Which solvable potential comes closest to a hypernuclear Woods–Saxon well?

In the continuum in three dimensions, H = −18∇² + V(r), in MeV and fm, with V(r) = −28/(1 + e^((r − 6.25)/0.625)). With n radial nodes, bound the levels (n = 0, ℓ = 1), (n = 1, ℓ = 0) and (n = 0, ℓ = 2) by pointwise comparison with solvable potentials. Errors, in brackets, are relative to the binding energy.

Bounds are rounded outwards (lower ones down, upper ones up). Errors and the gap come from the printed numbers.

Let U be V plus the centrifugal term. If U − W ≥ c everywhere, min–max puts each level above c plus W's level, and U − W ≤ c puts it below. Each c is proved in interval arithmetic, for rounded parameters. Only some of the forms tried are listed. On each side the last is the best, leaving aside any that barely improves on a simpler one. Errors are measured from the middle of the node count's interval.

For n = 0, ℓ = 1, U = −28/(1 + e^((r − 6.25)/0.625)) + 36/r², and a validated node count gives −19.082 < E < −19.081.
- The Coulomb form, W = 18[s(s − 1)/r² − b/r], has the level 18[−b²/(2n + 2s)²]. With s = 2 and b = 1.86: W = 36/r² − 33.48/r and U − W ≥ −19.03, tightest at r ≈ 4.3. Adding 18[−(1.86/4)²] ≈ −3.89 gives E ≥ −23.0 (21%).
- The Morse form, W = 18[α²b²(e^(−2α(r − s)) − 2e^(−α(r − s)))], has the level 18[−α²(b − n − ½)²] if b > n + ½, on the whole line, which only lowers it. With α = 0.25, s = 3.64 and b = 4.76: W = 25.4898[e^(−0.5(r − 3.64)) − 2e^(−0.25(r − 3.64))] and U − W ≥ −0.11, tightest at r ≈ 1.9, 4.6 and ∞. Adding 18[−(0.25·4.26)²] ≈ −20.42 gives E ≥ −20.6 (8.0%).
- From below, the search found no gain from moving s away from 2 in the Coulomb form.
- Kratzer, with s = 8.8 and b = 36.8: W = 1235.52/r² − 662.4/r and U − W ≤ 63.88, tightest at r ≈ 3.7 and 7.3. Adding 18[−(36.8/17.6)²] ≈ −78.69 gives E ≤ −14.8 (22%).
- The pseudoharmonic form, W = 18[s(s − 1)/r² + b²r²], has the level 18[b(4n + 2s + 1)]. With s = 3.04 and b = 0.198: W = 111.6288/r² + 0.705672r² and U − W ≤ −42.38, tightest at r ≈ 3.3 and 6.8. Adding 18[0.198·7.08] ≈ 25.23 gives E ≤ −17.1 (10%).
- The trigonometric Rosen–Morse form, W = 18[s(s − 1)α²/sin²(αr) − bα cot(αr)], has the level 18[−b²/(2n + 2s)² + α²(n + s)²] inside a wall at π/α. With α = 0.4, s = 2.19 and b = 0.086: W = 7.505568/sin²(0.4r) − 0.6192 cot(0.4r) and U − W ≤ −32.229, tightest at r ≈ 3.0 and 5.6. Adding 18[0.876² − (0.086/4.38)²] ≈ 13.806 gives E ≤ −18.42 (3.5%).
The gap is 11%. This is how far the two best curves lie from U:
r | 1.7 | 2.8 | 4 | 5.2 | 6.5
probability inside r | 2% | 15% | 51% | 84% | 98%
Morse, below | 0.15 | 0.91 | 0.41 | 0.67 | 8.56
trigonometric Rosen–Morse, above | 1.51 | 0.03 | 0.31 | 0.23 | 7.43

For n = 1, ℓ = 0, U = −28/(1 + e^((r − 6.25)/0.625)), and a validated node count gives −12.36 < E < −12.35.
- Morse, with α = 0.22, s = 1.61 and b = 6.25: W = 34.03125[e^(−0.44(r − 1.61)) − 2e^(−0.22(r − 1.61))] and U − W ≥ −0.12, tightest at r ≈ 0, 4.8 and ∞. Adding 18[−(0.22·4.75)²] ≈ −19.66 gives E ≥ −19.8 (60%).
- The Pöschl–Teller form, W = 18[α²s(s − 1)/sinh²(αr) − α²b(b + 1) sech²(αr)], has the level 18[−α²(b − s − 2n)²] if b > s + 2n. With α = 0.12, s = 1 and b = 11.1: W = −34.813152 sech²(0.12r) and U − W ≥ −0.12, tightest at r ≈ 4.7 and ∞. Adding 18[−(0.12·8.1)²] ≈ −17.01 gives E ≥ −17.2 (39%).
- Oscillator, with s = 1 and b = 0.157: W = 0.443682r² and U − W ≤ −27.99, tightest at r ≈ 0 and 7.2. Adding 18[0.157·7] ≈ 19.78 gives E ≤ −8.2 (34%).
- Pseudoharmonic, with s = 1.13 and b = 0.164: W = 2.6442/r² + 0.484128r² and U − W ≤ −30.16, tightest at r ≈ 1.5 and 7.1. Adding 18[0.164·7.26] ≈ 21.43 gives E ≤ −8.7 (30%).
- Trigonometric Rosen–Morse, with α = 0.42, s = 1.38 and b = 0.527: W = 1.66507488/sin²(0.42r) − 3.98412 cot(0.42r) and U − W ≤ −27.23, tightest at r ≈ 1.7 and 6.0. Adding 18[0.9996² − (0.527/4.76)²] ≈ 17.76 gives E ≤ −9.4 (24%).

For n = 0, ℓ = 2, U = −28/(1 + e^((r − 6.25)/0.625)) + 108/r², and a validated node count gives −13.955 < E < −13.954.
- Coulomb, with s = 3 and b = 3.8: W = 108/r² − 68.4/r and U − W ≥ −11.29, tightest at r ≈ 4.7. Adding 18[−(3.8/6)²] ≈ −7.22 gives E ≥ −18.6 (33%).
- Pöschl–Teller, with α = 0.13, s = 3 and b = 10.3: W = 1.8252/sinh²(0.13r) − 35.405838 sech²(0.13r) and U − W ≥ −0.39, tightest at r ≈ 4.8. Adding 18[−(0.13·7.3)²] ≈ −16.211 gives E ≥ −16.7 (20%).
- Morse, with α = 0.31, s = 4.2 and b = 3.51: W = 21.31130898[e^(−0.62(r − 4.2)) − 2e^(−0.31(r − 4.2))] and U − W ≥ −0.12, tightest at r ≈ 2.1, 4.8 and ∞. Adding 18[−(0.31·3.01)²] ≈ −15.67 gives E ≥ −15.8 (13%).
- Kratzer, with s = 10.6 and b = 48.4: W = 1831.68/r² − 871.2/r and U − W ≤ 82.83, tightest at r ≈ 4.1 and 7.0. Adding 18[−(48.4/21.2)²] ≈ −93.82 gives E ≤ −10.9 (22%).
- Pseudoharmonic, with s = 4.35 and b = 0.216: W = 262.305/r² + 0.839808r² and U − W ≤ −50.26, tightest at r ≈ 3.8 and 6.7. Adding 18[0.216·9.7] ≈ 37.71 gives E ≤ −12.5 (10%).
- Trigonometric Rosen–Morse, with α = 0.35, s = 3.42 and b = 0.209: W = 18.249462/sin²(0.35r) − 1.3167 cot(0.35r) and U − W ≤ −38.972, tightest at r ≈ 3.6 and 5.9. Adding 18[1.197² − (0.209/6.84)²] ≈ 25.774 gives E ≤ −13.19 (5.5%).

By these comparisons, the step from (n = 0, ℓ = 2) up to (n = 1, ℓ = 0) is between −5 and 7, which leaves their order open.